A one-dimensional cluster A₂BC with contact forces

The real line holds two bosons A of mass 5, one particle B of mass 1 and one particle C of mass 1. H = Σpᵢ²/2mᵢ + Σgᵢⱼδ(xᵢ − xⱼ) over six pairs (ħ = 1), where g(AA) = −3, g(AB) = 0, g(AC) = −2 and g(BC) = −2. Is A₂BC stable, and where is the bottom E of its spectrum?

Decimal bounds, including those on the margin of stability, are rounded outwards (lower ones down, upper ones up). Percentages come from the printed bounds.

A pair of reduced mass μ has the cusp exp(−κ|x|), with κ = −μg: κ(AA) = 3 × 5/2 = 15/2, κ(AB) = 0 × 5/6 = 0, κ(AC) = 2 × 5/6 = 5/3 and κ(BC) = 2 × 1/2 = 1. So A₂ is bound at −½ × 15/2 × 3 = −45/4, AC is bound at −½ × 5/3 × 2 = −5/3 and BC is bound at −½ × 1 × 2 = −1.

Hall–Post: the internal kinetic energy is the sum of the pairs' relative ones with weights (mᵢ + mⱼ)/12, and each weight divides that pair's energy. That gives E ≥ −(45/4)/(5/6) − 2 × (5/3)/(1/2) − 1/(1/6) = −157/6 ≥ −26.1667.

Barta: E is at least the least Hψ/ψ of any positive ψ. The product ψ of the six cusps cancels every δ, and decays in each gap at the rate a = Σκ of the pairs spanning it. With vᵢ = −∂ᵢ ln ψ/mᵢ, the six orderings up to reflection have
ordering | a | v | Hψ/ψ = −Σ½mv² | probability, rounded to sum to 1
AABC | 55/6, 10/3, 13/3 | −11/6, 7/6, −1, 13/3 | −605/72 − 245/72 − 1/2 − 169/18 = −781/36 | 0.0977
AACB | 55/6, 10/3, 1 | −11/6, 7/6, 7/3, 1 | −605/72 − 245/72 − 49/18 − 1/2 = −541/36 | 0.4231
ABAC | 55/6, 61/6, 13/3 | −11/6, −1, 7/6, 13/3 | −605/72 − 1/2 − 245/72 − 169/18 = −781/36 | 0.0320
ABCA | 55/6, 61/6, 55/6 | −11/6, −1, 1, 11/6 | −605/72 − 1/2 − 1/2 − 605/72 = −641/36 | 0.0151
ACAB | 55/6, 61/6, 1 | −11/6, −1, 11/6, 1 | −605/72 − 1/2 − 605/72 − 1/2 = −641/36 | 0.1387
BAAC | 1, 61/6, 13/3 | −1, −11/6, 7/6, 13/3 | −1/2 − 605/72 − 245/72 − 169/18 = −781/36 | 0.2934
The least value, in AABC, ABAC and BAAC, proves E ≥ −781/36 ≥ −21.6945. The probabilities go as 1/Πa, and averaging with their unrounded values gives E ≤ −2851/156 ≤ −18.2756.

The v need not be a gradient. Squaring ∂ᵢ + mᵢvᵢ proves E ≥ −max Σ½mv² whenever the separation speeds of two neighbours, before and after their exchange, add up to at least −2g: 6 for AA, 0 for AB, 4 for AC and 4 for BC. The optimum rounds to this, with v reversed and negated in mirror images.
ordering | v | Σ½mv²
AABC | −1.77, 1.23, −0.96, 3.67 | 18.80975
AACB | −2, 1, 2.81, 2.18 | 18.82425
ABAC | −1.72, −1.05, 1.14, 3.91 | 18.8403
ABCA | −1.83, −1.29, 0.71, 1.94 | 18.86535
ACAB | −1.98, −0.38, 1.81, 1.27 | 18.8699
BAAC | −1.09, −1.76, 1.24, 3.64 | 18.80685
In BAAC, for instance, BA has −0.67 + 0.67 = 0 with ABAC, AA has 2 × 3 = 6 and AC has 2.4 + 1.6 = 4 with BACA. Hence E ≥ −18.8699.

For an upper bound, let the rate in a gap depend freely on the two groups that it separates: a = 9.5 for A–ABC, 1.4 for B–A₂C, 3.9 for C–A₂B, 4 for A₂–BC and 10.2 for AB–AC.
ordering | probability | v | Σ½mv² | contacts Σga
AABC | 0.1236 | −1.9, 1.1, 0.1, 3.9 | 19.66 | −28.5 − 7.8 = −36.3
AACB | 0.3442 | −1.9, 1.1, 2.6, 1.4 | 16.41 | −28.5 − 8 − 2.8 = −39.3
ABAC | 0.0485 | −1.9, −0.7, 1.26, 3.9 | 20.84 | −7.8
ABCA | 0.0199 | −1.9, −0.7, 0.7, 1.9 | 18.54 | −20.4 − 19 = −39.4
ACAB | 0.1350 | −1.9, −0.7, 1.76, 1.4 | 17.99 | −19 − 20.4 = −39.4
BAAC | 0.3288 | −1.4, −1.76, 1.26, 3.9 | 20.30 | −30.6 − 7.8 = −38.4
The unrounded entries give E ≤ −18.5611, and sums of 3, 8 and 24 such functions, with identical particles told apart and then symmetrized, give −18.5995, −18.6430 and −18.6485 (1.2 s).

Against E ≤ −18.6485, relative gaps are 40% for Hall–Post, 16% for Barta and 0.94% for the unrounded v, whose bound is −18.8232 (20 ms). Uncertified, the optimum's multipliers (and the trial state) give probability 0.363 (0.345) to BAAC, 0.275 (0.321) to AACB and 0.134 (0.134) to ACAB, the trial state's three likeliest orderings, while ⟨δ⟩ is 7.78 (7.77) for AA, 1.01 (1.12) for AB, 2.88 (2.85) for AC and 1.39 (1.25) for BC.

The same bound on the fragments gives thresholds of at least −17.2764 for B + A₂C, −49/4 for A₂ + BC, at least −11.2501 for C + A₂B, at least −3.0057 for A + ABC and −5/3 for AB + AC. So A₂BC is stable, by at least 1.3721, or about 7.4% of |E|.